Frustration among twelve commuting Pauli strings on five qubits

Each site has a spin ½ with Pauli matrices X, Y, Z, and a string is a product of these. Using the relations among its commuting terms, find the lowest eigenvalue E₀ of
  (a) H = −2X₁Y₂ − 3X₁X₃ + 3Y₂X₃ − Z₄X₅ − 3X₁Y₄Z₅ + 3Y₂X₄Y₅ − Y₂Y₄Z₅ − 2X₃X₄Y₅ + X₃Y₄Z₅ − 2Z₁X₂Z₃Z₄ − 2Z₁Z₂Y₃Z₄ − 3X₁Y₂Z₄X₅
  (b) H = −Y₁Y₂ − Y₁Y₃ − Y₂Y₃ − Z₄X₅ − Y₁X₄Z₅ − Y₁Y₄Y₅ − Y₂Y₄Y₅ + Y₂X₄Z₅ − Y₃X₄Z₅ − X₁X₂X₃X₅ − Y₁Y₃Z₄X₅ + Y₂Y₃Z₄X₅
  (c) H = −3X₁Y₂ − 5X₁Y₃ − 2Y₂Y₃ − 3Z₄Z₅ − 2X₁Y₄X₅ − 3Y₂Y₄X₅ − 3Y₂X₄Y₅ + 5Y₃Y₄X₅ − 5Y₃X₄Y₅ + 4Z₁Z₂X₃Z₄ − 2Y₁X₂X₃Z₅ − 5Z₁Z₂X₃Z₅
  (d) H = Y₁Y₂ − Y₁Y₃ − Y₂Y₃ + Z₄X₅ + Y₁X₄Y₅ − Y₂X₄Y₅ − Y₃X₄Y₅ + Y₃Y₄Z₅ + X₁X₂Z₃Z₄ − X₁Z₂X₃Z₄ + X₁X₂Z₃X₅ − Y₂Y₃Z₄X₅

(a) Give each string the sign that H favours: g₁ = X₁Y₂, g₂ = X₁X₃, g₃ = −Y₂X₃, g₄ = Z₄X₅, g₅ = X₁Y₄Z₅, g₆ = −Y₂X₄Y₅, g₇ = Y₂Y₄Z₅, g₈ = X₃X₄Y₅, g₉ = −X₃Y₄Z₅, g₁₀ = Z₁X₂Z₃Z₄, g₁₁ = Z₁Z₂Y₃Z₄, g₁₂ = X₁Y₂Z₄X₅. With the projectors uₖ = (1 − gₖ)/2,
  H = −26 + 4u₁ + 6u₂ + 6u₃ + 2u₄ + 6u₅ + 6u₆ + 2u₇ + 4u₈ + 2u₉ + 4u₁₀ + 4u₁₁ + 6u₁₂.

Where a product is −1, at least one factor is −1. Among the frustrated products are
  g₁g₂g₃ = (Y₂X₃)(−Y₂X₃) = −1, so u₁ + u₂ + u₃ ≥ 1
  g₂g₅g₉ = (X₃Y₄Z₅)(−X₃Y₄Z₅) = −1, so u₂ + u₅ + u₉ ≥ 1
With weights 4 and 2 they add up to 4u₁ + 6u₂ + 4u₃ + 2u₅ + 2u₉ ≥ 6. No coefficient exceeds H's, so E₀ ≥ −26 + 6 = −20.

The strings g₁, g₂, g₄, g₅ and g₁₀ are independent, so some state has g₁ = g₄ = g₅ = g₁₀ = 1, g₂ = −1. In it
  g₃ = −g₁g₂ = 1
  g₆ = g₁g₄g₅ = 1
  g₇ = g₁g₅ = 1
  g₈ = −g₂g₄g₅ = 1
  g₉ = −g₂g₅ = 1
  g₁₁ = −g₁g₂g₁₀ = 1
  g₁₂ = g₁g₄ = 1
It pays for g₂, and has energy −26 + 6 = −20. The bounds meet, so E₀ = −20.

(b) Let g₁ = Y₁Y₂, g₂ = Y₁Y₃, g₃ = Y₂Y₃, g₄ = Z₄X₅, g₅ = Y₁X₄Z₅, g₆ = Y₁Y₄Y₅, g₇ = Y₂Y₄Y₅, g₈ = −Y₂X₄Z₅, g₉ = Y₃X₄Z₅, g₁₀ = X₁X₂X₃X₅, g₁₁ = Y₁Y₃Z₄X₅, g₁₂ = −Y₂Y₃Z₄X₅. Then
  H = −12 + 2u₁ + 2u₂ + 2u₃ + 2u₄ + 2u₅ + 2u₆ + 2u₇ + 2u₈ + 2u₉ + 2u₁₀ + 2u₁₁ + 2u₁₂.

Among the frustrated products are
  g₁g₁₁g₁₂ = (Y₂Y₃Z₄X₅)(−Y₂Y₃Z₄X₅) = −1, so u₁ + u₁₁ + u₁₂ ≥ 1
  g₄g₇g₈ = (Y₂X₄Z₅)(−Y₂X₄Z₅) = −1, so u₄ + u₇ + u₈ ≥ 1
With weights 2 and 2 they add up to 2u₁ + 2u₄ + 2u₇ + 2u₈ + 2u₁₁ + 2u₁₂ ≥ 4, so E₀ ≥ −12 + 4 = −8.

The strings g₁, g₂, g₄, g₅ and g₁₀ are independent, so some state has g₁ = g₂ = g₄ = g₅ = g₁₀ = 1. In it
  g₃ = g₁g₂ = 1
  g₆ = g₄g₅ = 1
  g₇ = g₁g₄g₅ = 1
  g₈ = −g₁g₅ = −1
  g₉ = g₂g₅ = 1
  g₁₁ = g₂g₄ = 1
  g₁₂ = −g₁g₂g₄ = −1
It pays for g₈ and g₁₂, and has energy −12 + 2 + 2 = −8. The bounds meet, so E₀ = −8.

(c) Let g₁ = X₁Y₂, g₂ = X₁Y₃, g₃ = Y₂Y₃, g₄ = Z₄Z₅, g₅ = X₁Y₄X₅, g₆ = Y₂Y₄X₅, g₇ = Y₂X₄Y₅, g₈ = −Y₃Y₄X₅, g₉ = Y₃X₄Y₅, g₁₀ = −Z₁Z₂X₃Z₄, g₁₁ = Y₁X₂X₃Z₅, g₁₂ = Z₁Z₂X₃Z₅. Then
  H = −42 + 6u₁ + 10u₂ + 4u₃ + 6u₄ + 4u₅ + 6u₆ + 6u₇ + 10u₈ + 10u₉ + 8u₁₀ + 4u₁₁ + 10u₁₂.

Among the frustrated products are
  g₂g₅g₈ = (Y₃Y₄X₅)(−Y₃Y₄X₅) = −1, so u₂ + u₅ + u₈ ≥ 1
  g₃g₆g₈ = (Y₃Y₄X₅)(−Y₃Y₄X₅) = −1, so u₃ + u₆ + u₈ ≥ 1
  g₄g₁₀g₁₂ = (−Z₁Z₂X₃Z₅)(Z₁Z₂X₃Z₅) = −1, so u₄ + u₁₀ + u₁₂ ≥ 1
  g₆g₇g₁₀g₁₂ = (Z₄Z₅)(−Z₁Z₂X₃Z₄)(Z₁Z₂X₃Z₅) = (−Z₁Z₂X₃Z₅)(Z₁Z₂X₃Z₅) = −1, so u₆ + u₇ + u₁₀ + u₁₂ ≥ 1
With weights 4, 4, 6 and 2 they add up to 4u₂ + 4u₃ + 6u₄ + 4u₅ + 6u₆ + 2u₇ + 8u₈ + 8u₁₀ + 8u₁₂ ≥ 16, so E₀ ≥ −42 + 16 = −26.

The strings g₁, g₂, g₄, g₅ and g₁₀ are independent, so some state has g₁ = g₂ = g₁₀ = 1, g₄ = g₅ = −1. In it
  g₃ = g₁g₂ = 1
  g₆ = g₁g₅ = −1
  g₇ = g₁g₄g₅ = 1
  g₈ = −g₂g₅ = 1
  g₉ = g₂g₄g₅ = 1
  g₁₁ = −g₁g₄g₁₀ = 1
  g₁₂ = −g₄g₁₀ = 1
It pays for g₄, g₅ and g₆, and has energy −42 + 6 + 4 + 6 = −26. The bounds meet, so E₀ = −26.

(d) Let g₁ = −Y₁Y₂, g₂ = Y₁Y₃, g₃ = Y₂Y₃, g₄ = −Z₄X₅, g₅ = −Y₁X₄Y₅, g₆ = Y₂X₄Y₅, g₇ = Y₃X₄Y₅, g₈ = −Y₃Y₄Z₅, g₉ = −X₁X₂Z₃Z₄, g₁₀ = X₁Z₂X₃Z₄, g₁₁ = −X₁X₂Z₃X₅, g₁₂ = Y₂Y₃Z₄X₅. Then
  H = −12 + 2u₁ + 2u₂ + 2u₃ + 2u₄ + 2u₅ + 2u₆ + 2u₇ + 2u₈ + 2u₉ + 2u₁₀ + 2u₁₁ + 2u₁₂.

Among the frustrated products are
  g₂g₅g₇ = (−Y₃X₄Y₅)(Y₃X₄Y₅) = −1, so u₂ + u₅ + u₇ ≥ 1
  g₃g₄g₁₂ = (−Y₂Y₃Z₄X₅)(Y₂Y₃Z₄X₅) = −1, so u₃ + u₄ + u₁₂ ≥ 1
  g₃g₉g₁₀ = (−X₁Z₂X₃Z₄)(X₁Z₂X₃Z₄) = −1, so u₃ + u₉ + u₁₀ ≥ 1
  g₄g₉g₁₁ = (X₁X₂Z₃X₅)(−X₁X₂Z₃X₅) = −1, so u₄ + u₉ + u₁₁ ≥ 1
  g₁₀g₁₁g₁₂ = (−Y₂Y₃Z₄X₅)(Y₂Y₃Z₄X₅) = −1, so u₁₀ + u₁₁ + u₁₂ ≥ 1
With weights 2, 1, 1, 1 and 1 they add up to 2u₂ + 2u₃ + 2u₄ + 2u₅ + 2u₇ + 2u₉ + 2u₁₀ + 2u₁₁ + 2u₁₂ ≥ 6, so E₀ ≥ −12 + 6 = −6.

The strings g₁, g₂, g₄, g₅ and g₉ are independent, so some state has g₁ = g₂ = g₄ = g₅ = g₉ = 1. In it
  g₃ = −g₁g₂ = −1
  g₆ = g₁g₅ = 1
  g₇ = −g₂g₅ = −1
  g₈ = g₂g₄g₅ = 1
  g₁₀ = g₁g₂g₉ = 1
  g₁₁ = −g₄g₉ = −1
  g₁₂ = g₁g₂g₄ = 1
It pays for g₃, g₇ and g₁₁, and has energy −12 + 2 + 2 + 2 = −6. The bounds meet, so E₀ = −6.